Exact dimer ground states of a spin-1 chain with one dimer per cell

Each cell n ∈ ℤ has spins aₙ and bₙ of length 1 (ħ = 1), in that order. With Tₙ = aₙ + bₙ,

H = D + λV, D = Σₙ 0.5 Tₙ², V = Σₙ [aₙ·Tₙ₊₁ + aₙ₊₁·Tₙ].

Singlets on these dimers have energy 0. Bracket the range −λ₋ ≤ λ ≤ λ₊ in which no state is lower.

Bounds are rounded outwards (lower ones down, upper ones up), but values after ≈ are rounded to the nearest. Percentages come from the printed bounds.

If C is a spin, or a sum of spins, outside a dimer of total spin T, and has length at most ℓ, then −r T²/2 ≤ C·T ≤ ℓ T²/2, with r = 1 for ℓ = ½ and ℓ + 1 otherwise, the triplet being the worst case. H ≥ 0 as long as each dimer's term in D pays for its terms in λV.

For λ > 0, the terms of V, grouped by dimer, obey (aₙ₋₁ + aₙ₊₁)·Tₙ ≥ −3 Tₙ²/2, so λ₊ ≥ 1/3. H is also the sum of the translates of

0.1 T₁² + 0.3 T₂² + 0.1 T₃² + λ[0.4 a₁·T₂ + 0.6 a₂·T₃ + 0.6 a₂·T₁ + 0.4 a₃·T₂],

which on a₁…b₃ first turns negative at |λ| = 0.5256 for total spin 0, 0.3894 for 1, 0.4050 for 2 and 0.4704 for 3 (and no sooner for any other), so λ₊ ≥ 0.389.

Any state with ⟨λV⟩ < 0 wins once |λ| > ⟨D⟩/|⟨V⟩|. Trial states that gained little or nothing are left out. As a product state that repeats every two cells, couple b₁ + a₃ (spin 2) with a₂ to total spin 1, pointing up, so that, for example, ⟨b₁·a₂⟩ = −3/2, ⟨bᶻ₁⟩ = 3/4 and ⟨aᶻ₂⟩ = −1/2; point b₂ down. Per cell this has ⟨D⟩ = 81/32 and ⟨V⟩ = −57/16, so λ₊ ≤ 27/38 ≈ 0.7105. The best state of a finite run, with singlets elsewhere, gives λ₊ ≤ 0.6554 on a₁…b₂ (total spin 1), 0.5155 on a₁…b₃ (1) and 0.4729 on a₁…b₄ (1). Matrix-product states of bond dimension χ give λ₊ ≤ 0.6570/1.4614 ≤ 0.4496 (χ = 8), 0.39853/0.91084 ≤ 0.4376 (χ = 16) and 0.37935/0.86923 ≤ 0.4365 (χ = 32). The shares printed above for a₁…b₃ are rounded, so its optimized bound below is higher. Sharing each term among its copies in a cluster, equally or optimally, gives these lower bounds on λ₊:

best cluster tried of each length | equal shares | optimized | short of 0.4365 by | time
a₁…b₂ | 0.327 | 0.327 | 25% | 0.02 s
a₁…a₃ | 0.291 | 0.337 | 23% | 0.05 s
a₁…b₃ | 0.343 | 0.390 | 11% | 0.1 s
b₁…b₄ | 0.343 | 0.390 | 11% | 0.4 s
a₁…b₄ | 0.354 | 0.406 | 7.0% | 5 s

So 0.406 ≤ λ₊ ≤ 0.4365. The lower bound comes from the row a₁…b₄, and the upper from the state with χ = 32, by separate certificates that are not printed.

For λ < 0, the terms of −V, grouped by dimer, obey −(aₙ₋₁ + aₙ₊₁)·Tₙ ≥ −2 Tₙ²/2, so λ₋ ≥ 1/2. H is also the sum of the translates of

0.125 T₁² + 0.25 T₂² + 0.125 T₃² + λ[0.5 a₁·T₂ + 0.5 a₂·T₃ + 0.5 a₂·T₁ + 0.5 a₃·T₂],

which on a₁…b₃ first turns negative at |λ| = 0.5733 for total spin 1, 0.5732 for 2, 0.6166 for 3 and 0.6652 for 4 (and no sooner for any other), so λ₋ ≥ 0.573.

As a product state that repeats every cell, point a₁, b₁ up. Per cell this has ⟨D⟩ = 3 and ⟨V⟩ = 4, so λ₋ ≤ 3/4. Finite runs give λ₋ ≤ 0.6961 on a₁…b₄ (total spin 1). Matrix-product states give λ₋ ≤ 1.8673/2.7703 ≤ 0.6741 (χ = 4), 0.9989/1.6357 ≤ 0.6107 (χ = 8) and 0.7183/1.2016 ≤ 0.5978 (χ = 16). Clusters give these lower bounds on λ₋:

best cluster tried of each length | equal shares | optimized | short of 0.5978 by | time
a₁…b₂ | 0.522 | 0.522 | 13% | 0.03 s
a₁…a₃ | 0.4519 | 0.526 | 12% | 0.05 s
a₁…b₃ | 0.513 | 0.573 | 4.1% | 0.1 s
b₁…b₄ | 0.513 | 0.573 | 4.1% | 0.4 s
a₁…b₄ | 0.522 | 0.578 | 3.3% | 5 s

So 0.578 ≤ λ₋ ≤ 0.5978. The lower bound comes from the row a₁…b₄, and the upper from the state with χ = 16, by separate certificates that are not printed.